Josephson array at offset charge 1/2 on the trellis lattice: moment bootstrap

On the infinite trellis lattice (the 3.3.3.4.4 tiling, of ladders joined by zigzag bonds), each site has a phase θ and an integer charge n = −i∂/∂θ. A site has 2 leg bonds, 1 rung bond and 2 zigzag bonds. With ν = n − 1/2 and θ_ij = θ_i − θ_j,
H = ½ Σ ν_i² + (1/7) Σ_⟨ij⟩ ν_i ν_j − 0.05 Σ_leg cos θ_ij − 0.05 Σ_rung cos θ_ij − 0.025 Σ_zigzag cos θ_ij.
Bound the ground-state energy per site, e.

Bounds and proved ranges are rounded outwards (lower ends down, upper ends up). Gaps come from the rounded bounds.

A first lower bound is an uncertainty relation. Let C + iS = 0.05 Σ_leg exp i(θ − θ_j) + 0.05 exp i(θ − θ_rung) + 0.025 Σ_zigzag exp i(θ − θ_j) around a site, so that C² + S² ≤ 0.04. For A = ν − i(7/3)S, A†A ≥ 0 reads ν² ≥ (7/3)C − (49/9)S². Using 2ν_i ν_j ≥ −ν_i² − ν_j², a site's energy is at least (1/7)ν² − ½C ≥ (7/9)C² − (1/6)C − 7/225, so e ≥ −0.041. Using instead ν² ≥ 1/4 and C ≤ 0.2 gives −9/140.

Trial states give the upper bounds 0.0715 from a mean-field product with ⟨n⟩ = 0.00 to 1.00 and |⟨exp iθ⟩| = 0.00; 0.0688 from a product of clusters of 4 sites.

The bootstrap works with the moments of a large periodic lattice's ground state, which stays a ground state when averaged over the space group, complex conjugation, the global phase and (θ, ν) → (−θ, −ν). Let 1 be a neighbour of site 0 across a leg bond, 2 be a neighbour across a rung bond and 3 be a neighbour across a zigzag bond, and average over the choices. Products are Weyl-ordered. Then
e = ½⟨ν²⟩ + (1/7)⟨ν₀ν₁⟩ + (1/14)⟨ν₀ν₂⟩ + (1/7)⟨ν₀ν₃⟩ − 0.05⟨cos(θ₀ − θ₁)⟩ − 0.025⟨cos(θ₀ − θ₂)⟩ − 0.025⟨cos(θ₀ − θ₃)⟩.
Minimizing this under constraints that the ground state obeys gives a lower bound. For any operators O, the matrix ⟨O†O′⟩ is positive (positivity), and ⟨[H, O]⟩ = 0 (stationarity). As no O can lower the energy, the matrix G(O, O′) = ½⟨O†[H, O′] + O′†[H, O]⟩ is positive too (stability). For example,
G(ν, ν) = 0.05⟨cos(θ₀ − θ₁)⟩ + 0.025⟨cos(θ₀ − θ₂)⟩ + 0.025⟨cos(θ₀ − θ₃)⟩
G(exp(iθ), exp(iθ)) = 1/2

The first rung is positivity for the operators 1, ν₀, and ν_j and exp ±iθ_0j for the 5 neighbours j of site 0. Later rungs add stationarity and stability, which grow with the moments in use, and these groups of operators (not counting any that the first rung has):
phases (16 operators): exp iθ within two steps
far (44 operators): ν and exp iθ_ij on bonds with an end within one step
two-step (40 operators): exp iθ_ik for two-step paths ijk that contain site 0
doubles (70 operators): exp 2iθ_ij on bonds at site 0, and exp ±i(θ_ji + θ_jk) for paths ijk that contain site 0
kicks (32 operators): exp iθ_i times 1, ν_i, ν_j or exp iθ_ij on the same bonds
currents (20 operators): ν_i exp ±iθ_ij there
integers: ⟨O†N(N − 1)O′⟩ is positive for phase factors O, as N = n₀ or n₀ + n_j is a whole number
Each dual certificate is checked in interval arithmetic. Its residual is controlled by a priori bounds from ⟨ν²⟩ ≤ 2.3, which holds because e is at most the energy of n = 0.

Each row keeps the earlier constraints. Where there was a choice, the first column shows the gap that each candidate would leave, and the best was taken. Gaps to 0.0688 are relative to the best trial state's gain over the state n = 0, which is 3/14 − 0.0688 ≈ 0.1455.
gap if added | added | moments | largest matrix | e ≥ | gap | seconds (other candidates excluded)
– | first rung | 24 | 17 | −0.0114 | 55% | 0.01
phases 55%, far 54%, two-step 52%, doubles 52%, kicks 50%, currents 50%, integers 21%, stationarity 55%, stability 55% | integers | 177 | 17 | 0.0381 | 21% | 0.05
phases 21%, far 19%, two-step 19%, doubles 15%, kicks 16%, currents 17%, stationarity 21%, stability 21% | doubles | 637 | 87 | 0.0464 | 15% | 0.6
phases 15%, far 13%, two-step 14%, kicks 15%, currents 14%, stationarity 15%, stability 15% | far | 1113 | 131 | 0.0493 | 13% | 2
phases 13%, two-step 12%, kicks 13%, currents 11%, stationarity 13%, stability 13% | currents | 1158 | 151 | 0.0521 | 11% | 2
phases 11%, two-step 11%, kicks 11%, stationarity 11%, stability 11% | two-step | 2011 | 185 | 0.0535 | 11% | 6
phases 11%, kicks 11%, stationarity 10%, stability 11% | stationarity | 2011 | 185 | 0.0536 | 10% | 6
phases 10%, kicks 10%, stability 10% | stability | 5014 | 185 | 0.0537 | 10% | 81
phases 10%, kicks 10% | phases | 5014 | 185 | 0.0537 | 10% | 78
– | kicks | 5215 | 185 | 0.0537 | 10% | 120
The last rung has 174 stationarity equations. Its gap is 49% without integers, 12% without far, 12% without currents, 11% without doubles, 11% without two-step, 11% without stationarity and still 10% without any one of stability, phases or kicks.

Some optimal moments of the first and last rungs follow. They are uncertified, and quantities at an optimum use their unrounded values. Extremizing a moment on the last rung, with the energy held below the best trial state's, proves a range for it. A dash marks a first-rung moment that isn't in e, or a range that wasn't calculated.
moment | first rung | last rung | proved range
⟨ν²⟩ | 0.026 | 0.251 | 0.249 to 0.310
⟨cos(θ₀ − θ₁)⟩ | 0.23 | 0.30 | −0.06 to 0.45
⟨cos(θ₀ − θ₂)⟩ | 0.24 | 0.31 | −0.12 to 0.50
⟨cos(θ₀ − θ₃)⟩ | 0.190 | 0.236 | –
⟨ν₀ν₁⟩ | −0.007 | −0.157 | –
⟨cos(2θ₀ − 2θ₁)⟩ | – | −0.013 | –
In all, 0.0537 ≤ e ≤ 0.0688.

With integers, doubles, far, currents and two-step added, at other Josephson couplings:
factor | e ≥ | trial state's e | ⟨ν²⟩
1/4 | 0.0663 | 0.0713 | 0.249 to 0.269
1/2 | 0.0641 | 0.0708 | 0.249 to 0.275
2 | 0.019 | 0.053 | 0.24 to 0.42
4 | −0.071 | −0.033 | 0.24 to 0.56